Which orbitals need the T2′ condition

Example 1: Cu(NO)Cl₃⁻ (singlet), in the valence orbitals of 6-31G

Cu(NO)Cl₃⁻, tetrahedral at the metal. Its nuclei are fixed at these points, in Å:
Cu 0 0.032 0
N 0 1.642 0
O 0 2.812 0
Cl4 −1.014 −0.685 −1.755
Cl5 2.027 −0.685 0
Cl6 −1.014 −0.685 1.755
We keep 44 electrons in 26 localized RHF/6-31G valence orbitals, freeze 52 core electrons and leave out everything beyond the span of the intrinsic atomic orbitals (built on a minimal ANO-RCC basis, with no 4p shell on Cu). Filled in Hartree–Fock: 1 = d(Cu), 2 = d′(Cu), 3 = dxz(Cu), 4 = π(Cu–N), 5 = π′(Cu–N), 6 = sp(N), 7 = σ(N–O), 8 = π(N–O), 9 = π′(N–O), 10 = sp(O), 11 = s(Cl4), 12 = p(Cl4), 13 = p′(Cl4), 14 = p′′(Cl4), 15 = s(Cl5), 16 = p(Cl5), 17 = p′(Cl5), 18 = pz(Cl5), 19 = s(Cl6), 20 = p(Cl6), 21 = p′(Cl6), 22 = p′′(Cl6). Empty: 23 = s(Cu), 24 = πx*(Cu–N–O), 25 = πz*(Cu–N–O), 26 = σ*(N–O).

H is the Hamiltonian in these orbitals, defined by its integrals rounded to doubles, and E₀ is its lowest singlet energy, in this finite basis and not the continuum. Energies are in millihartree, measured from the Hartree–Fock energy, rounded to −3146.25975 hartree. Hartree–Fock means the solution that our iterations reach, which need not be the lowest. Bounds are proved, rounding errors included, and other numbers are only computed. The bounds are rounded outwards, and the windows between them come from the printed numbers, as do percentages. A solve can stop short of its optimum, usually by under 0.1 millihartree, so two solves of the same program can differ slightly.

A lower bound L comes from a semidefinite program that writes H − L as a sum of squares, plus terms that vanish at this electron number and spin. The P, Q and G conditions supply the squares O†O in which O is a sum of terms a_p a_q (P), of terms a†_p a†_q (Q), or of terms a†_p a_q and a constant (G). The T2′ condition supplies (C + u)†(C + u) + (C + v)(C + v)†, whose three-body parts cancel. Here C is a sum of cubic terms a†_p a_q a_r, and u and v are sums of single annihilators. We use the doublet part of T2′, in which C has spin ½ and is a sum of terms E_pq a_r, where E_pq = a†_p↑ a_q↑ + a†_p↓ a_q↓. The dual program minimizes the energy over one- and two-electron density matrices that give the vanishing terms a zero mean and no allowed square a negative one. No real state need have these relaxed density matrices. A square's mean is a quadratic form in its coefficients, so each condition says that this form's matrix has no negative eigenvalue. To write it, we normal-order the terms with respect to Hartree–Fock, and count distinct products of spin-orbital operators as orthonormal.

An upper bound comes from a trial state, for which we try two or more choices of orbitals and starting point, suggested by a rough solve with T2′, and keep the most promising. Apart from the bound, we compute the state's second-order perturbation correction, from a random sample of its terms if there are too many to sum.

A selected-CI trial state of about 1 million determinants in natural orbitals gives E₀ ≤ −289.5, and second-order perturbation theory would lower its energy by 0.02. P, Q and G give E₀ ≥ −320.2, so the window between the bounds is 30.7 wide.

The whole T2′ matrix has rows for 26³ = 17576 index triples pqr. It gives E₀ ≥ −292.8, a window of 3.3. To see which orbitals it needs, we now allow only the triples with at least two indices in a set A, and let u and v range over all orbitals. Each round tries adding each group of orbitals to A, and also loosening the rule so that a triple needs one index fewer in A, and keeps the change that gains most per new triple. Where two tries are the same up to symmetry, we may solve just one. We stop once we have 94% of the whole matrix's gain or 70% of its triples, or when only one group is left. A group's change in occupation is the sum of |occupation − Hartree–Fock occupation| over its orbitals.
group | orbitals | change in occupation in the trial state | in the relaxed density matrices of P, Q and G
filled(Cu) | 1–3 | 0.004 | 0.014
π(Cu–N) | 4, 5 | 0.369 | 0.379
sp(N) | 6 | 0.015 | 0.024
σ(N–O) | 7, 26 | 0.057 | 0.066
π(N–O) | 8, 9 | 0.131 | 0.150
sp(O) | 10 | 0.006 | 0.008
filled(Cl4) | 11–14 | 0.016 | 0.024
filled(Cl5) | 15–18 | 0.016 | 0.024
filled(Cl6) | 19–22 | 0.016 | 0.024
s(Cu) | 23 | 0.010 | 0.025
π(Cu–N–O) | 24, 25 | 0.553 | 0.609

Before trying a change, we find the lowest and the fifth-lowest eigenvalue of the enlarged T2′ matrix at the present relaxed density matrices, in thousandths. A negative eigenvalue is a violation, and any above −0.05 is shown as 0. We also find the excess pair energy: how much lower the relaxed density matrices put the mean of H's double excitations ij → ab, from occupied to empty orbitals, than the trial state does. It counts the excitations whose four indices would contain an allowed triple for the first time. We leave it out where it is negligible for every change, and altogether if the relaxed one-electron density matrix, with either none or all of the triples, is far from the trial state's.

Round 1, with A empty.
change | new triples | lowest eigenvalue | fifth | excess pair energy
filled(Cu) | 648 | 0 | 0 | 0.1
π(Cu–N) | 296 | 0 | 0 | 4.7
sp(N) | 76 | 0 | 0 | 2.5
σ(N–O) | 296 | −2.2 | −0.6 | 7.9
π(N–O) | 296 | −1.4 | 0 | 7.8
sp(O) | 76 | 0 | 0 | 0.8
filled(Cl4) | 1120 | 0 | 0 | 0.7
filled(Cl5) | 1120 | 0 | 0 | 0.7
filled(Cl6) | 1120 | 0 | 0 | 0.7
s(Cu) | 76 | −0.3 | 0 | 1.6
π(Cu–N–O) | 296 | −0.7 | 0 | 17.3
Gains (here and below, from the unrounded bounds), largest first: σ(N–O) 0.29, π(N–O) 0.01, filled(Cu) 0.00, π(Cu–N) 0.00, sp(N) 0.00, sp(O) 0.00, filled(Cl4) 0.00, filled(Cl5) 0.00, filled(Cl6) 0.00, s(Cu) 0.00, π(Cu–N–O) 0.00.
We add σ(N–O), which allows 2³ + 3·2²·24 = 296 triples and gives E₀ ≥ −319.9, a window of 30.4.

Round 2, with A = {7, 26}.
change | new triples | lowest eigenvalue | fifth | excess pair energy
filled(Cu) | 1404 | −1.0 | −0.6 | 1.1
π(Cu–N) | 824 | −2.5 | −1.1 | 6.4
sp(N) | 352 | −2.5 | −1.8 | 3.7
π(N–O) | 824 | −5.0 | −2.4 | 7.2
sp(O) | 352 | −1.2 | −0.8 | 1.4
filled(Cl4) | 2080 | −1.3 | −0.4 | 0.9
filled(Cl5) | 2080 | −1.3 | −0.4 | 0.9
filled(Cl6) | 2080 | −1.3 | −0.4 | 0.9
s(Cu) | 352 | −3.8 | −0.8 | 2.2
π(Cu–N–O) | 824 | −6.0 | −2.0 | 20.1
looser rule | 3456 | −8.6 | −5.0 | 4.2
Gains, largest first: looser rule 8.2, π(Cu–N–O) 4.1, π(N–O) 3.1, sp(N) 1.2, π(Cu–N) 0.54, s(Cu) 0.50, sp(O) 0.48, filled(Cu) 0.25, filled(Cl4) 0.23, filled(Cl5) 0.23, filled(Cl6) 0.23.
We add π(Cu–N–O), which allows 4³ + 3·4²·22 = 1120 triples and gives E₀ ≥ −315.8, a window of 26.3.

Round 3, with A = {7, 24–26}.
change | new triples | lowest eigenvalue | fifth | excess pair energy
filled(Cu) | 2016 | −2.0 | −1.3 | 0.6
π(Cu–N) | 1256 | −9.9 | −4.8 | 1.7
sp(N) | 580 | −3.5 | −2.2 | 3.3
π(N–O) | 1256 | −9.8 | −5.9 | 0.7
sp(O) | 580 | −1.4 | −0.8 | 0.1
filled(Cl4) | 2848 | −2.6 | −1.2 | 1.0
filled(Cl5) | 2848 | −2.6 | −1.2 | 1.0
filled(Cl6) | 2848 | −2.6 | −1.2 | 1.0
s(Cu) | 580 | −5.9 | −2.2 | 5.8
looser rule | 5808 | −17.6 | −10.6 | 4.4
Gains, largest first: looser rule 17.0, π(Cu–N) 7.2, π(N–O) 6.8, sp(N) 2.9, s(Cu) 2.9, filled(Cl4) 1.7, filled(Cl5) 1.7, filled(Cl6) 1.7, filled(Cu) 1.5, sp(O) 1.0.
We add π(Cu–N), which allows 6³ + 3·6²·20 = 2376 triples and gives E₀ ≥ −308.6, a window of 19.1.

Round 4, with A = {4, 5, 7, 24–26}.
change | new triples | lowest eigenvalue | fifth | excess pair energy
filled(Cu) | 2484 | −1.7 | −1.0 | 0.2
sp(N) | 760 | −3.7 | −2.5 | 2.7
π(N–O) | 1592 | −7.4 | −3.6 | 1.2
sp(O) | 760 | −1.2 | −0.6 | 0.1
filled(Cl4) | 3424 | −1.9 | −1.1 | 0.9
filled(Cl5) | 3424 | −1.9 | −1.1 | 0.9
filled(Cl6) | 3424 | −1.9 | −1.1 | 0.9
s(Cu) | 760 | −5.2 | −2.7 | 4.6
looser rule | 7200 | −13.9 | −6.2 | 3.2
Gains, largest first: looser rule 12.4, π(N–O) 5.1, sp(N) 4.2, s(Cu) 3.7, filled(Cu) 1.5, filled(Cl4) 1.1, filled(Cl5) 1.1, filled(Cl6) 1.1, sp(O) 0.96.
We add sp(N), which allows 7³ + 3·7²·19 = 3136 triples and gives E₀ ≥ −304.4, a window of 14.9.

Round 5, with A = {4–7, 24–26}.
change | new triples | lowest eigenvalue | fifth | excess pair energy
filled(Cu) | 2664 | −1.4 | −0.9 | 0.1
π(N–O) | 1724 | −8.0 | −2.8 | 0.2
sp(O) | 832 | −1.2 | −0.5 | 0.1
filled(Cl4) | 3640 | −2.0 | −1.0 | 0.5
filled(Cl5) | 3640 | −2.0 | −1.0 | 0.5
filled(Cl6) | 3640 | −2.0 | −1.0 | 0.5
s(Cu) | 832 | −3.3 | −2.0 | 1.8
looser rule | 7581 | −10.9 | −4.8 | 0.9
Gains, largest first: looser rule 9.8, π(N–O) 4.8, s(Cu) 2.8, filled(Cu) 1.4, filled(Cl4) 1.3, filled(Cl5) 1.3, filled(Cl6) 1.3, sp(O) 1.0.
We add s(Cu), which allows 8³ + 3·8²·18 = 3968 triples and gives E₀ ≥ −301.6, a window of 12.1.

Round 6, with A = {4–7, 23–26}.
change | new triples | lowest eigenvalue | fifth
filled(Cu) | 2808 | −1.3 | −0.8
π(N–O) | 1832 | −8.7 | −2.5
sp(O) | 892 | −1.5 | −0.5
filled(Cl4) | 3808 | −1.2 | −0.8
filled(Cl5) | 3808 | −1.2 | −0.8
filled(Cl6) | 3808 | −1.2 | −0.8
looser rule | 7776 | −10.7 | −3.6
Gains, largest first: looser rule 8.3, π(N–O) 4.6, filled(Cu) 1.5, filled(Cl4) 1.0, filled(Cl5) 1.0, filled(Cl6) 1.0, sp(O) 0.82.
We add π(N–O), which allows 10³ + 3·10²·16 = 5800 triples and gives E₀ ≥ −297.1, a window of 7.6.

Round 7, with A = {4–9, 23–26}.
change | new triples | lowest eigenvalue | fifth
filled(Cu) | 2988 | −1.0 | −0.7
sp(O) | 976 | −1.0 | −0.7
filled(Cl4) | 4000 | −1.0 | −0.5
filled(Cl5) | 4000 | −1.0 | −0.5
filled(Cl6) | 4000 | −1.0 | −0.5
looser rule | 7680 | −2.6 | −1.4
Gains, largest first: looser rule 4.1, sp(O) 1.8, filled(Cu) 1.3, filled(Cl4) 0.74, filled(Cl5) 0.74, filled(Cl6) 0.74.
We add sp(O), which allows 11³ + 3·11²·15 = 6776 triples and gives E₀ ≥ −295.3, a window of 5.8.

Round 8, with A = {4–10, 23–26}.
change | new triples | lowest eigenvalue | fifth
filled(Cu) | 3024 | −0.8 | −0.6
filled(Cl4) | 4024 | −0.9 | −0.3
filled(Cl5) | 4024 | −0.9 | −0.3
filled(Cl6) | 4024 | −0.9 | −0.3
looser rule | 7425 | −2.4 | −0.8
Gains, largest first: looser rule 2.4, filled(Cu) 1.2, filled(Cl4) 0.72, filled(Cl5) 0.72, filled(Cl6) 0.72.
We add filled(Cu), which allows 14³ + 3·14²·12 = 9800 triples and gives E₀ ≥ −294.1, a window of 4.6.

So 56% of the triples gain 26.1 of the possible 27.4, or 95%.

Example 2: nitryl chloride, in the valence orbitals of 6-31G

The definitions and methods carry over from above, with every symbol now referring to this example.

Nitryl chloride (ClNO₂, SMILES Cl[N+](=O)[O-], with its heavy atoms numbered from the left). Its nuclei are fixed at these points, in Å:
Cl 0 0 1.269
N 0 0 −0.624
O3 0 −1.073 −1.075
O4 0 1.073 −1.075
We keep 24 electrons in 16 localized RHF/6-31G valence orbitals, freeze 16 core electrons and leave out everything beyond the span of the intrinsic atomic orbitals (built on a minimal ANO-RCC basis). Filled in Hartree–Fock: 1 = s(Cl), 2 = px(Cl), 3 = py(Cl), 4 = σ(Cl–N), 5 = σ(N–O3), 6 = πx(N–O3), 7 = σ(N–O4), 8 = πx(N–O4), 9 = s(O3), 10 = p(O3), 11 = s(O4), 12 = p(O4). Empty: 13 = σ*(Cl–N), 14 = σ*(N–O3), 15 = πx*(O3–N–O4), 16 = σ*(N–O4).

Energies are in millihartree, measured from the Hartree–Fock energy, rounded to −663.32364 hartree.

A selected-CI trial state of about 200,000 determinants in natural orbitals gives E₀ ≤ −224.6, and second-order perturbation theory would lower its energy by less than 0.01. P, Q and G give E₀ ≥ −261.5, so the window between the bounds is 36.9 wide.

The whole T2′ matrix has rows for 16³ = 4096 index triples pqr. It gives E₀ ≥ −227.1, a window of 2.5. To see which orbitals it needs, we now allow only the triples with at least one index in a set A, and let u and v range over all orbitals. Each round tries adding each group of orbitals to A, and keeps the change that gains most per new triple.
group | orbitals | change in occupation in the trial state | in the relaxed density matrices of P, Q and G
s(Cl) | 1 | 0.004 | 0.005
px(Cl) | 2 | 0.005 | 0.007
py(Cl) | 3 | 0.001 | 0.001
σ(Cl–N) | 4, 13 | 0.176 | 0.216
σ(N–O3) | 5, 14 | 0.056 | 0.068
πx(N–O3) | 6 | 0.061 | 0.075
σ(N–O4) | 7, 16 | 0.056 | 0.068
πx(N–O4) | 8 | 0.061 | 0.075
s(O3) | 9 | 0.006 | 0.009
p(O3) | 10 | 0.031 | 0.043
s(O4) | 11 | 0.006 | 0.009
p(O4) | 12 | 0.031 | 0.043
πx(O3–N–O4) | 15 | 0.129 | 0.165

Round 1, with A empty.
change | new triples | lowest eigenvalue | fifth | excess pair energy
s(Cl) | 721 | −1.0 | −0.4 | 0.2
px(Cl) | 721 | −0.8 | −0.2 | 0.4
py(Cl) | 721 | −0.8 | −0.3 | 0.2
σ(Cl–N) | 1352 | −12.9 | −7.7 | 13.4
σ(N–O3) | 1352 | −10.0 | −6.4 | 17.0
πx(N–O3) | 721 | −5.0 | −3.1 | 7.0
σ(N–O4) | 1352 | −10.0 | −6.4 | 17.0
πx(N–O4) | 721 | −5.0 | −3.1 | 7.0
s(O3) | 721 | −1.4 | −1.0 | 2.6
p(O3) | 721 | −2.2 | −0.7 | 4.1
s(O4) | 721 | −1.4 | −1.0 | 2.6
p(O4) | 721 | −2.2 | −0.7 | 4.1
πx(O3–N–O4) | 721 | −7.7 | −3.3 | 14.8
Gains (here and below, from the unrounded bounds), largest first: σ(N–O3) 10.2, σ(N–O4) 10.2, σ(Cl–N) 6.3, πx(O3–N–O4) 3.0, πx(N–O3) 1.8, πx(N–O4) 1.8, s(O3) 0.69, s(O4) 0.69, p(O3) 0.48, p(O4) 0.48, s(Cl) 0.34, py(Cl) 0.07, px(Cl) 0.02.
We add σ(N–O3), which allows 16³ − 14³ = 1352 triples and gives E₀ ≥ −251.4, a window of 26.8.

Round 2, with A = {5, 14}.
change | new triples | lowest eigenvalue | fifth | excess pair energy
s(Cl) | 547 | −0.7 | −0.4 | 0.1
px(Cl) | 547 | −0.6 | −0.3 | 0.5
py(Cl) | 547 | −0.5 | −0.3 | 0.1
σ(Cl–N) | 1016 | −10.0 | −6.3 | 7.6
πx(N–O3) | 547 | −3.6 | −1.9 | 3.0
σ(N–O4) | 1016 | −8.0 | −4.6 | 8.9
πx(N–O4) | 547 | −4.2 | −2.9 | 4.9
s(O3) | 547 | −1.5 | −1.0 | 1.0
p(O3) | 547 | −1.6 | −1.2 | 1.9
s(O4) | 547 | −1.6 | −1.2 | 1.9
p(O4) | 547 | −2.9 | −1.3 | 2.5
πx(O3–N–O4) | 547 | −5.9 | −3.4 | 9.2
Gains, largest first: σ(N–O4) 10.3, σ(Cl–N) 9.1, πx(O3–N–O4) 6.8, πx(N–O4) 4.0, πx(N–O3) 3.5, p(O4) 2.8, s(O4) 2.2, s(O3) 2.1, p(O3) 2.0, s(Cl) 1.2, px(Cl) 0.42, py(Cl) 0.27.
We add πx(O3–N–O4), which allows 16³ − 13³ = 1899 triples and gives E₀ ≥ −244.5, a window of 19.9.

Round 3, with A = {5, 14, 15}.
change | new triples | lowest eigenvalue | fifth | excess pair energy
s(Cl) | 469 | −1.2 | −0.5 | 0.1
px(Cl) | 469 | −0.9 | −0.4 | 0.1
py(Cl) | 469 | −0.4 | −0.2 | 0.1
σ(Cl–N) | 866 | −11.5 | −5.0 | 4.0
πx(N–O3) | 469 | −2.5 | −1.2 | 0.2
σ(N–O4) | 866 | −7.7 | −3.8 | 6.1
πx(N–O4) | 469 | −3.8 | −2.3 | 0.7
s(O3) | 469 | −0.9 | −0.6 | 0.3
p(O3) | 469 | −2.9 | −1.3 | 0.4
s(O4) | 469 | −1.8 | −1.0 | 1.2
p(O4) | 469 | −4.1 | −1.8 | 1.5
Gains, largest first: σ(N–O4) 10.5, σ(Cl–N) 9.3, πx(N–O4) 3.3, p(O4) 3.1, p(O3) 2.8, πx(N–O3) 2.3, s(O4) 2.3, s(Cl) 1.3, s(O3) 1.2, px(Cl) 0.59, py(Cl) 0.25.
We add σ(N–O4), which allows 16³ − 11³ = 2765 triples and gives E₀ ≥ −234.0, a window of 9.4.

Round 4, with A = {5, 7, 14–16}.
change | new triples | lowest eigenvalue | fifth | excess pair energy
s(Cl) | 331 | −0.7 | −0.3 | 0.0
px(Cl) | 331 | −0.5 | −0.2 | 0.1
py(Cl) | 331 | −0.3 | −0.1 | 0.0
σ(Cl–N) | 602 | −7.0 | −2.7 | 1.6
πx(N–O3) | 331 | −1.6 | −0.8 | 0.2
πx(N–O4) | 331 | −1.6 | −0.8 | 0.2
s(O3) | 331 | −0.6 | −0.3 | 0.1
p(O3) | 331 | −2.1 | −1.0 | 0.2
s(O4) | 331 | −0.6 | −0.3 | 0.1
p(O4) | 331 | −2.2 | −1.0 | 0.2
Gains, largest first: σ(Cl–N) 5.7, p(O3) 1.9, p(O4) 1.9, πx(N–O3) 1.3, πx(N–O4) 1.3, s(Cl) 0.97, s(O3) 0.63, s(O4) 0.63, px(Cl) 0.30, py(Cl) 0.08.
We add σ(Cl–N), which allows 16³ − 9³ = 3367 triples and gives E₀ ≥ −228.3, a window of 3.7.

So 82% of the triples gain 33.2 of the possible 34.4, or 97%.

Example 3: nitric acid with its N–O1–H angle at 100°, in the valence orbitals of 6-31G

The definitions and methods carry over from above, with every symbol now referring to this example.

Nitric acid (HNO₃, SMILES O[N+](=O)[O-], with its heavy atoms numbered from the left), with its N–O1–H angle set to 100°. Its nuclei are fixed at these points, in Å:
O1 0.434 −1.164 0
N −0.02 0.151 0
O3 −1.198 0.28 0
O4 0.834 0.957 0
H −0.417 −1.636 0
We keep 24 electrons in 17 localized RHF/6-31G valence orbitals, freeze 8 core electrons and leave out everything beyond the span of the intrinsic atomic orbitals (built on a minimal ANO-RCC basis). Filled in Hartree–Fock: 1 = sp(O1), 2 = pz(O1), 3 = σ(O1–N), 4 = σ(O1–H), 5 = σ(N–O3), 6 = πz(N–O3), 7 = σ(N–O4), 8 = πz(N–O4), 9 = s(O3), 10 = p(O3), 11 = s(O4), 12 = p(O4). Empty: 13 = σ*(O1–N), 14 = σ*(O1–H), 15 = σ*(N–O3), 16 = πz*(O3–N–O4), 17 = σ*(N–O4).

Energies are in millihartree, measured from the Hartree–Fock energy, rounded to −279.27275 hartree.

A selected-CI trial state of about 500,000 determinants in localized orbitals gives E₀ ≤ −239.6, and second-order perturbation theory would lower its energy by 0.09. P, Q and G give E₀ ≥ −286.1, so the window between the bounds is 46.5 wide.

The whole T2′ matrix has rows for 17³ = 4913 index triples pqr. It gives E₀ ≥ −242.4, a window of 2.8. To see which orbitals it needs, we now allow only the triples with at least one index in a set A, and let u and v range over all orbitals. Each round tries adding each group of orbitals to A, and keeps the change that gains most per new triple.
group | orbitals | change in occupation in the trial state | in the relaxed density matrices of P, Q and G
filled(O1) | 1, 2 | 0.018 | 0.028
σ(O1–N) | 3, 13 | 0.100 | 0.112
σ(O1–H) | 4, 14 | 0.047 | 0.064
σ(N–O3) | 5, 15 | 0.057 | 0.070
πz(N–O3) | 6 | 0.053 | 0.066
σ(N–O4) | 7, 17 | 0.055 | 0.068
πz(N–O4) | 8 | 0.058 | 0.071
filled(O3) | 9, 10 | 0.021 | 0.033
filled(O4) | 11, 12 | 0.022 | 0.035
πz(O3–N–O4) | 16 | 0.122 | 0.174

Round 1, with A empty.
change | new triples | lowest eigenvalue | fifth | excess pair energy
filled(O1) | 1538 | −2.6 | −1.9 | 5.3
σ(O1–N) | 1538 | −16.6 | −8.5 | 20.3
σ(O1–H) | 1538 | −19.6 | −8.5 | 7.6
σ(N–O3) | 1538 | −13.1 | −7.7 | 18.7
πz(N–O3) | 817 | −5.0 | −3.8 | 7.0
σ(N–O4) | 1538 | −12.6 | −7.6 | 18.7
πz(N–O4) | 817 | −5.6 | −4.1 | 7.5
filled(O3) | 1538 | −3.4 | −2.1 | 6.9
filled(O4) | 1538 | −3.1 | −2.1 | 6.7
πz(O3–N–O4) | 817 | −5.1 | −3.7 | 17.0
Gains (here and below, from the unrounded bounds), largest first: σ(N–O3) 11.7, σ(O1–N) 11.6, σ(N–O4) 11.5, σ(O1–H) 6.3, πz(O3–N–O4) 3.3, filled(O3) 2.6, filled(O4) 2.6, πz(N–O4) 2.2, filled(O1) 1.9, πz(N–O3) 1.9.
We add σ(N–O3), which allows 17³ − 15³ = 1538 triples and gives E₀ ≥ −274.5, a window of 34.9.

Round 2, with A = {5, 15}.
change | new triples | lowest eigenvalue | fifth | excess pair energy
filled(O1) | 1178 | −2.7 | −1.8 | 4.6
σ(O1–N) | 1178 | −13.9 | −7.2 | 12.4
σ(O1–H) | 1178 | −15.2 | −7.7 | 6.2
πz(N–O3) | 631 | −3.6 | −2.0 | 2.7
σ(N–O4) | 1178 | −11.1 | −5.5 | 10.2
πz(N–O4) | 631 | −4.7 | −3.4 | 5.2
filled(O3) | 1178 | −2.3 | −1.8 | 2.9
filled(O4) | 1178 | −3.4 | −2.2 | 4.4
πz(O3–N–O4) | 631 | −5.6 | −3.3 | 11.2
Gains, largest first: σ(O1–N) 13.6, σ(N–O4) 11.7, πz(O3–N–O4) 7.2, σ(O1–H) 6.1, filled(O4) 5.2, πz(N–O4) 4.5, filled(O3) 3.9, filled(O1) 3.8, πz(N–O3) 3.6.
We add σ(O1–N), which allows 17³ − 13³ = 2716 triples and gives E₀ ≥ −260.8, a window of 21.2.

Round 3, with A = {3, 5, 13, 15}.
change | new triples | lowest eigenvalue | fifth | excess pair energy
filled(O1) | 866 | −1.8 | −1.2 | 1.3
σ(O1–H) | 866 | −8.1 | −3.1 | 2.7
πz(N–O3) | 469 | −4.3 | −1.8 | 1.7
σ(N–O4) | 866 | −7.0 | −3.4 | 5.6
πz(N–O4) | 469 | −4.4 | −2.7 | 3.3
filled(O3) | 866 | −1.4 | −1.0 | 1.4
filled(O4) | 866 | −3.0 | −1.5 | 2.0
πz(O3–N–O4) | 469 | −5.4 | −2.3 | 6.1
Gains, largest first: σ(N–O4) 9.1, πz(O3–N–O4) 7.3, πz(N–O4) 4.6, σ(O1–H) 4.2, filled(O4) 4.2, πz(N–O3) 3.5, filled(O3) 3.0, filled(O1) 2.8.
We add πz(O3–N–O4), which allows 17³ − 12³ = 3185 triples and gives E₀ ≥ −253.5, a window of 13.9.

Round 4, with A = {3, 5, 13, 15, 16}.
change | new triples | lowest eigenvalue | fifth | excess pair energy
filled(O1) | 728 | −1.4 | −0.9 | 0.6
σ(O1–H) | 728 | −6.7 | −2.1 | 1.5
πz(N–O3) | 397 | −1.5 | −0.9 | 0.1
σ(N–O4) | 728 | −6.4 | −2.7 | 3.4
πz(N–O4) | 397 | −2.8 | −1.7 | 0.5
filled(O3) | 728 | −1.2 | −0.8 | 0.1
filled(O4) | 728 | −2.0 | −1.2 | 1.1
Gains, largest first: σ(N–O4) 7.4, σ(O1–H) 3.7, filled(O4) 3.2, πz(N–O4) 2.1, filled(O1) 1.9, filled(O3) 1.9, πz(N–O3) 1.5.
We add σ(N–O4), which allows 17³ − 10³ = 3913 triples and gives E₀ ≥ −246.1, a window of 6.5.

So 80% of the triples gain 40.0 of the possible 43.7, or 92%.

Example 4: [NC···CH₃···NO]⁻ with C1 1.75 Å from C5 and 2.16 Å from N7 (singlet), in the valence orbitals of 6-31G

The definitions and methods carry over from above, with every symbol now referring to this example.

The reacting complex [NC···CH₃···NO]⁻, with C1 1.75 Å from C5 and 2.16 Å from N7, in a straight line. Its nuclei are fixed at these points, in Å:
C1 0.221 0.182 0
H2 −0.826 −0.082 0
H3 0.769 0.095 −0.927
H4 0.769 0.095 0.927
C5 0.029 1.921 0
N6 −0.097 3.052 0
N7 0.459 −1.965 0
O −0.594 −2.542 0
We keep 28 electrons in 23 localized RHF/6-31G valence orbitals, freeze 10 core electrons and leave out everything beyond the span of the intrinsic atomic orbitals (built on a minimal ANO-RCC basis). Filled in Hartree–Fock: 1 = σ(C1–H2), 2 = σ(C1–H3), 3 = σ(C1–H4), 4 = σ(C1–C5), 5 = σ(C5–N6), 6 = πz(C5–N6), 7 = π(C5–N6), 8 = sp(N6), 9 = s(N7), 10 = p(N7), 11 = σ(N7–O), 12 = πz(N7–O), 13 = sp(O), 14 = p(O). Empty: 15 = σ*(C1–H2), 16 = σ*(C1–H3), 17 = σ*(C1–H4), 18 = σ*(C1–C5), 19 = σ*(C5–N6), 20 = πz*(C5–N6), 21 = π*(C5–N6), 22 = σ*(N7–O), 23 = πz*(N7–O).

Energies are in millihartree, measured from the Hartree–Fock energy, rounded to −260.92949 hartree.

A selected-CI trial state of about 500,000 determinants in localized orbitals gives E₀ ≤ −306.4, and second-order perturbation theory would lower its energy by 1.0. P, Q and G give E₀ ≥ −392.1, so the window between the bounds is 85.7 wide.

The whole T2′ matrix has rows for 23³ = 12167 index triples pqr. It gives E₀ ≥ −311.6, a window of 5.2. To see which orbitals it needs, we now allow only the triples with at least two indices in a set A, and let u and v range over all orbitals. Each round tries adding each group of orbitals to A, and keeps the change that gains most.
group | orbitals | change in occupation in the trial state | in the relaxed density matrices of P, Q and G
C1–H bonds | 1–3, 15–17 | 0.136 | 0.213
σ(C1–C5) | 4, 18 | 0.076 | 0.167
σ(C5–N6) | 5, 19 | 0.031 | 0.041
π(C5–N6) | 6, 7, 20, 21 | 0.254 | 0.380
sp(N6) | 8 | 0.009 | 0.018
s(N7) | 9 | 0.013 | 0.022
p(N7) | 10 | 0.028 | 0.221
σ(N7–O) | 11, 22 | 0.052 | 0.064
πz(N7–O) | 12, 23 | 0.176 | 0.389
sp(O) | 13 | 0.004 | 0.006
p(O) | 14 | 0.009 | 0.093

Round 1, with A empty.
change | new triples | lowest eigenvalue | fifth | excess pair energy
C1–H bonds | 2052 | −17.4 | −16.6 | 26.4
σ(C1–C5) | 260 | −8.1 | −4.9 | 21.5
σ(C5–N6) | 260 | −2.1 | −1.3 | 7.1
π(C5–N6) | 976 | −15.5 | −13.2 | 21.4
sp(N6) | 67 | 0 | 0 | 1.6
s(N7) | 67 | 0 | 0 | 1.2
p(N7) | 67 | 0 | 0 | 3.0
σ(N7–O) | 260 | −2.1 | −0.6 | 4.3
πz(N7–O) | 260 | −16.2 | −1.9 | −1.0
sp(O) | 67 | 0 | 0 | 0.5
p(O) | 67 | 0 | 0 | 0.8
Gains (here and below, from the unrounded bounds), largest first: C1–H bonds 15.9, π(C5–N6) 8.3, σ(C1–C5) 1.1, πz(N7–O) 0.84, σ(N7–O) 0.42, σ(C5–N6) 0.37, sp(N6) 0.02, s(N7) 0.02, p(N7) 0.02, sp(O) 0.02, p(O) 0.02.
We add C1–H bonds, which allows 6³ + 3·6²·17 = 2052 triples and gives E₀ ≥ −376.2, a window of 69.8.

Round 2, with A = {1–3, 15–17}.
change | new triples | lowest eigenvalue | fifth | excess pair energy
σ(C1–C5) | 1340 | −15.6 | −10.4 | 19.4
σ(C5–N6) | 1340 | −3.6 | −3.1 | 7.8
π(C5–N6) | 2848 | −26.4 | −16.2 | 24.5
sp(N6) | 643 | −1.9 | −1.4 | 1.7
s(N7) | 643 | −2.4 | −1.8 | 2.0
p(N7) | 643 | −6.1 | −2.7 | 4.5
σ(N7–O) | 1340 | −4.0 | −2.7 | 4.9
πz(N7–O) | 1340 | −20.4 | −5.6 | 0.8
sp(O) | 643 | −1.0 | −0.5 | 0.6
p(O) | 643 | −2.7 | −1.9 | 2.0
Gains, largest first: π(C5–N6) 16.5, σ(C1–C5) 13.5, πz(N7–O) 4.1, p(N7) 2.9, σ(C5–N6) 2.3, σ(N7–O) 1.9, p(O) 1.4, s(N7) 1.3, sp(N6) 0.49, sp(O) 0.25.
We add π(C5–N6), which allows 10³ + 3·10²·13 = 4900 triples and gives E₀ ≥ −359.8, a window of 53.4.

Round 3, with A = {1–3, 6, 7, 15–17, 20, 21}.
change | new triples | lowest eigenvalue | fifth | excess pair energy
σ(C1–C5) | 1580 | −15.8 | −9.4 | 10.3
σ(C5–N6) | 1580 | −5.6 | −4.2 | 4.1
sp(N6) | 787 | −2.2 | −1.4 | 0.3
s(N7) | 787 | −3.4 | −1.6 | 2.0
p(N7) | 787 | −10.1 | −2.3 | 4.5
σ(N7–O) | 1580 | −4.3 | −3.3 | 5.2
πz(N7–O) | 1580 | −23.7 | −7.5 | 2.1
sp(O) | 787 | −1.0 | −0.5 | 0.7
p(O) | 787 | −3.1 | −1.7 | 1.9
Gains, largest first: σ(C1–C5) 16.5, σ(C5–N6) 6.9, πz(N7–O) 5.5, p(N7) 3.8, σ(N7–O) 2.6, s(N7) 1.8, p(O) 1.6, sp(N6) 1.4, sp(O) 0.38.
We add σ(C1–C5), which allows 12³ + 3·12²·11 = 6480 triples and gives E₀ ≥ −343.2, a window of 36.8.

Round 4, with A = {1–4, 6, 7, 15–18, 20, 21}.
change | new triples | lowest eigenvalue | fifth | excess pair energy
σ(C5–N6) | 1556 | −4.1 | −3.1 | 3.5
sp(N6) | 787 | −2.6 | −1.3 | 0.4
s(N7) | 787 | −3.6 | −1.8 | 2.1
p(N7) | 787 | −6.9 | −2.1 | 3.1
σ(N7–O) | 1556 | −5.3 | −3.6 | 5.9
πz(N7–O) | 1556 | −22.4 | −6.7 | 2.3
sp(O) | 787 | −1.1 | −0.4 | 1.1
p(O) | 787 | −2.9 | −1.3 | 1.8
Gains, largest first: σ(C5–N6) 8.0, πz(N7–O) 7.4, σ(N7–O) 4.0, p(N7) 3.2, s(N7) 2.4, sp(N6) 2.0, p(O) 1.7, sp(O) 0.62.
We add σ(C5–N6), which allows 14³ + 3·14²·9 = 8036 triples and gives E₀ ≥ −335.2, a window of 28.8.

Round 5, with A = {1–7, 15–21}.
change | new triples | lowest eigenvalue | fifth | excess pair energy
sp(N6) | 739 | −2.2 | −1.1 | 0.0
s(N7) | 739 | −3.5 | −1.7 | 2.1
p(N7) | 739 | −5.5 | −2.0 | 3.0
σ(N7–O) | 1436 | −5.2 | −3.4 | 6.0
πz(N7–O) | 1436 | −20.3 | −5.9 | 2.2
sp(O) | 739 | −1.1 | −0.4 | 1.2
p(O) | 739 | −2.5 | −1.2 | 1.8
Gains, largest first: πz(N7–O) 7.4, σ(N7–O) 4.2, sp(N6) 2.8, p(N7) 2.7, s(N7) 2.4, p(O) 1.6, sp(O) 0.64.
We add πz(N7–O), which allows 16³ + 3·16²·7 = 9472 triples and gives E₀ ≥ −327.9, a window of 21.5.

So 78% of the triples gain 64.2 of the possible 80.5, or 80%.